Building Bazley's bound for ¹Σ⁺, ³Σ⁺ and ³Π in two electrons on charges 3/2, 1/2 and 1/2 (line, R = 3 bohr)

Two electrons move in the continuum around fixed point charges: X(1), X(2) and X(3) lie on a line in that order, with spacing R, where R = 3. In atomic units Ĥ = h₁ + h₂ + 1/r₁₂, with h = −∇²/2 − (3/2)/r_X(1) − (1/2)/r_X(2) − (1/2)/r_X(3). Energies omit the Coulomb energy among the centres, (1/4)/3 + (3/4)/3 + (3/4)/6 ≈ 0.458. The point group is C∞v, of whose rotations about the z axis only multiples of 45° are used to sort the states. In each of the sectors ¹Σ⁺ (totally symmetric), ³Σ⁺ and ³Π (transforming like x), the levels are E₀ ≤ E₁ ≤ …, with each multiplet counted once. Which configurations carry the lower bound on E₀?

Bounds are rounded outwards (lower ones down, upper ones up), and M's diagonal is rounded up with a margin. Gaps and percentages come from the printed numbers.

The states of h below −0.163 are counted by the eigenvalues above 1 of its Birman–Schwinger kernel. Expanding that in 1518 Sturmians, with a bound on the rest, shows that eigenvalue number 28 is at most 0.976, so there are only 27: 9×σ + 5×π + 3×δ + φ. Gaussian orbitals |i⟩ approximate those, and 2×π + 4×σ more, marked °, allow for correlation. Bounds on their residuals prove h ≥ Σ eᵢ|i⟩⟨i| − 0.163(1 − P), where P projects on all 35. These are the main ones used below, with their radius about the centre of charge, their mean inverse distance from each kind of centre (which shows where they sit) and their e:

orbital | √⟨r²⟩ | ⟨1/r_X(1)⟩ | ⟨1/r_X(2)⟩ | ⟨1/r_X(3)⟩ | e
1σ | 2.08 | 1.49 | 0.34 | 0.17 | −1.3783
2σ | 2.58 | 0.38 | 0.69 | 0.34 | −0.6976
1π | 3.42 | 0.40 | 0.31 | 0.18 | −0.5035
3σ | 4.39 | 0.29 | 0.33 | 0.49 | −0.4636
4σ | 4.6 | 0.39 | 0.22 | 0.20 | −0.4418
2π | 4.9 | 0.24 | 0.26 | 0.24 | −0.3328
5σ | 5.6 | 0.23 | 0.30 | 0.19 | −0.3205
1δ | 5.6 | 0.21 | 0.20 | 0.16 | −0.2820
3π | 7.2 | 0.20 | 0.18 | 0.13 | −0.2572
6σ | 6.4 | 0.22 | 0.23 | 0.26 | −0.2379
7σ | 8.5 | 0.19 | 0.15 | 0.12 | −0.2316
4π | 7.3 | 0.17 | 0.17 | 0.19 | −0.2085
6π° | 5.0 | 0.40 | 0.37 | 0.18 | −0.1367
10σ° | 4.4 | 0.72 | 0.35 | 0.33 | −0.0977
11σ° | 5.7 | 0.30 | 0.45 | 0.67 | −0.0803
12σ° | 4.8 | 1.02 | 0.39 | 0.35 | −0.0456
13σ° | 5.0 | 0.56 | 0.77 | 0.31 | −0.0027

Without repulsion a configuration has its bare energy, the sum of its e. A state with an electron outside P is only known to lie above −1.3783 − 0.163 = −1.5413, a ceiling on every bound from these orbitals. Bazley's projection restores part of the repulsion: by Cauchy–Schwarz, 1/r₁₂ is at least the operator that is (Q r₁₂ Q)⁻¹ on a set Q of configurations and 0 elsewhere, so that replacement lowers every level. A bound is set either by an eigenvalue of the matrix inside Q or by something left outside. Q starts from the lowest configuration. Each later step adds the lowest one outside if that holds the bound down, and otherwise the one that gains most at that step. The first few give a certificate: with their bare energies D on a diagonal and a rounded matrix M ≥ Q r₁₂ Q, completing squares in D + M⁻¹ − x leaves as many negative ones as there are eigenvalues below x. That is done with the exact M⁻¹ and shown rounded, without terms under 0.0005, and rounding M and x can leave it a little below the table's row for the same configurations. The conclusions use each table's last row, and not these short certificates.

¹Σ⁺ has 13·14/2 (σ⊗σ) + 7·8/2 (π⊗π) + 3·4/2 (δ⊗δ) + 1·2/2 (φ⊗φ) = 126 configurations. From above, 256 correlated Gaussians give −1.9842, which leaves 0.7724 to recover from bare (1σ)².

added to Q | its bare energy | bound set by | E₀ ≥ | recovered
(1σ)² | −1.3783 − 1.3783 = −2.7566 | 1σ 2σ | −2.0759 | 88.1%
1σ 2σ | −1.3783 − 0.6976 = −2.0759 | Q's matrix | −2.0758 | 88.1%
1σ 4σ | −1.3783 − 0.4418 = −1.8201 | Q's matrix | −2.0676 | 89.2%
1σ 12σ° | −1.3783 − 0.0456 = −1.4239 | Q's matrix | −2.0607 | 90.1%
1σ 13σ° | −1.3783 − 0.0027 = −1.3810 | Q's matrix | −2.0573 | 90.5%
1σ 7σ | −1.3783 − 0.2316 = −1.6099 | Q's matrix | −2.0550 | 90.8%
1σ 11σ° | −1.3783 − 0.0803 = −1.4586 | Q's matrix | −2.0526 | 91.1%
all 126 |  | Q's matrix | −2.0226 | 95.0%

For the first three, with x = −2.069:

rows of M | rows of M⁻¹, to four decimals | diagonal of D + M⁻¹ − x
1.470  −0.293  −0.383 | 0.7121  0.0649  0.0727 | 0.0245
−0.293  3.495  −0.248 | 0.0649  0.2933  0.0246 | 0.2864
−0.383  −0.248  3.974 | 0.0727  0.0246  0.2602 | 0.5091

The quadratic form is about 0.509(v₃ + 0.143v₁ + 0.048v₂)² + 0.285(v₂ + 0.215v₁)² + 0.0010v₁². Outside Q nothing is below 1σ 3σ at −1.8419, so E₀ ≥ −2.069, against the table's −2.0676.

³Σ⁺ has 13·12/2 (σ⊗σ) + 7·6/2 (π⊗π) + 3·2/2 (δ⊗δ) = 102 configurations. From above, 256 correlated Gaussians give −1.7957, which leaves 0.2802 to recover from bare 1σ 2σ.

added to Q | its bare energy | bound set by | E₀ ≥ | recovered
1σ 2σ | −1.3783 − 0.6976 = −2.0759 | 1σ 3σ | −1.8419 | 83.5%
1σ 3σ | −1.3783 − 0.4636 = −1.8419 | 1σ 4σ | −1.8201 | 91.3%
1σ 4σ | −1.3783 − 0.4418 = −1.8201 | Q's matrix | −1.8056 | 96.5%
2σ 3σ | −0.6976 − 0.4636 = −1.1612 | Q's matrix | −1.8041 | 97.0%
2σ 10σ° | −0.6976 − 0.0977 = −0.7953 | Q's matrix | −1.8033 | 97.3%
1σ 5σ | −1.3783 − 0.3205 = −1.6988 | Q's matrix | −1.8027 | 97.5%
2σ 6σ | −0.6976 − 0.2379 = −0.9355 | Q's matrix | −1.8022 | 97.7%
all 102 |  | Q's matrix | −1.7980 | 99.2%

For the first four, with x = −1.806:

rows of M | rows of M⁻¹, to four decimals | diagonal of D + M⁻¹ − x
3.66  −1.01  0.25  −0.37 | 0.2912  0.0560  −0.0081  0.0196 | 0.0213
−1.01  5.08  −0.65  0.23 | 0.0560  0.2121  0.0304  −0.0047 | 0.1762
0.25  −0.65  4.05  −0.19 | −0.0081  0.0304  0.2527  0.0080 | 0.2386
−0.37  0.23  −0.19  4.76 | 0.0196  −0.0047  0.0080  0.2122 | 0.8570

The quadratic form is about 0.857(v₄ + 0.023v₁ − 0.005v₂ + 0.009v₃)² + 0.238(v₃ − 0.035v₁ + 0.127v₂)² + 0.172(v₂ + 0.332v₁)² + 0.0016v₁². Outside Q nothing is below 1σ 5σ at −1.6988, so E₀ ≥ −1.806, against the table's −1.8041.

³Π has 13·7 (σ⊗π) + 7·3 (π⊗δ) + 3·1 (δ⊗φ) = 115 configurations. From above, 256 correlated Gaussians give −1.5890, which leaves 0.2928 to recover from bare 1σ 1π.

added to Q | its bare energy | bound set by | E₀ ≥ | recovered
1σ 1π | −1.3783 − 0.5035 = −1.8818 | 1σ 2π | −1.7111 | 58.3%
1σ 2π | −1.3783 − 0.3328 = −1.7111 | 1σ 3π | −1.6355 | 84.1%
1σ 3π | −1.3783 − 0.2572 = −1.6355 | Q's matrix | −1.5974 | 97.1%
1π 4σ | −0.5035 − 0.4418 = −0.9453 | Q's matrix | −1.5964 | 97.5%
1σ 6π° | −1.3783 − 0.1367 = −1.5150 | Q's matrix | −1.5960 | 97.6%
2σ 2π | −0.6976 − 0.3328 = −1.0304 | Q's matrix | −1.5956 | 97.7%
1π 1δ | −0.5035 − 0.2820 = −0.7855 | Q's matrix | −1.5952 | 97.9%
all 115 |  | Q's matrix | −1.5917 | 99.1%

For the first four, with x = −1.598:

rows of M | rows of M⁻¹, to four decimals | diagonal of D + M⁻¹ − x
3.37  −0.65  −0.79  −0.35 | 0.3137  0.0350  0.0348  0.0201 | 0.0299
−0.65  5.36  0.50  −0.06 | 0.0350  0.1918  −0.0104  0.0045 | 0.0787
−0.79  0.50  6.59  0.06 | 0.0348  −0.0104  0.1567  0.0004 | 0.1192
−0.35  −0.06  0.06  5.46 | 0.0201  0.0045  0.0004  0.1845 | 0.8372

The quadratic form is about 0.837(v₄ + 0.024v₁ + 0.005v₂)² + 0.119(v₃ + 0.292v₁ − 0.087v₂)² + 0.0778(v₂ + 0.488v₁)² + 0.0008v₁². Outside Q nothing is below 1σ 4π at −1.5868, so E₀ ≥ −1.598, against the table's −1.5964. Ignoring everything outside Q, 1σ 1π alone, with its own ⟨r₁₂⟩, would give the false −1.8818 + 1/3.351 ≈ −1.583. Using only M's diagonal would give −1.587, which is 0.0020 above the upper bound.

Taking out of the full Q every configuration with an orbital of one symmetry lowers the bounds by:

orbitals | ¹Σ⁺ | ³Σ⁺ | ³Π
σ | 0.7340 (to bare (1σ)²) | 0.2779 (to bare 1σ 2σ) | 0.2901 (to bare 1σ 1π)
π | 0.0144 | 0.0011 | 0.2901 (to bare 1σ 1π)
δ | under 0.0001 | under 0.0001 | 0.0010
φ | under 0.0001 | unused | under 0.0001

The full bounds took 49 s. In the vector that attains each (uncertified), the slack comes from the projected repulsion and from replacing h by e. Those two parts reach from the unrounded bound up to that vector's own true energy, and so need not add up to the gap to the Gaussians' upper bound. That gap is also given relative to the ionization energy (the ion's ground energy, from a separate trial function, less this level's upper bound: −1.378 + 1.984 = 0.606 for ¹Σ⁺, −1.378 + 1.795 = 0.417 for ³Σ⁺, −1.378 + 1.589 = 0.211 for ³Π).

sector | leading weights | true − projected repulsion | ⟨h₁ + h₂⟩ − bare | gap
¹Σ⁺ | (1σ)² 0.876, 1σ 2σ 0.070, 1σ 4σ 0.033 | 0.6667 − 0.6254 = 0.0413 | 0.0096 | 0.0384 (6.3%)
³Σ⁺ | 1σ 2σ 0.863, 1σ 3σ 0.120, 1σ 4σ 0.0076 | 0.2442 − 0.2429 = 0.0013 | 0.0017 | 0.0023 (0.55%)
³Π | 1σ 1π 0.690, 1σ 2π 0.202, 1σ 3π 0.100 | 0.2291 − 0.2273 = 0.0018 | 0.0021 | 0.0027 (1.3%)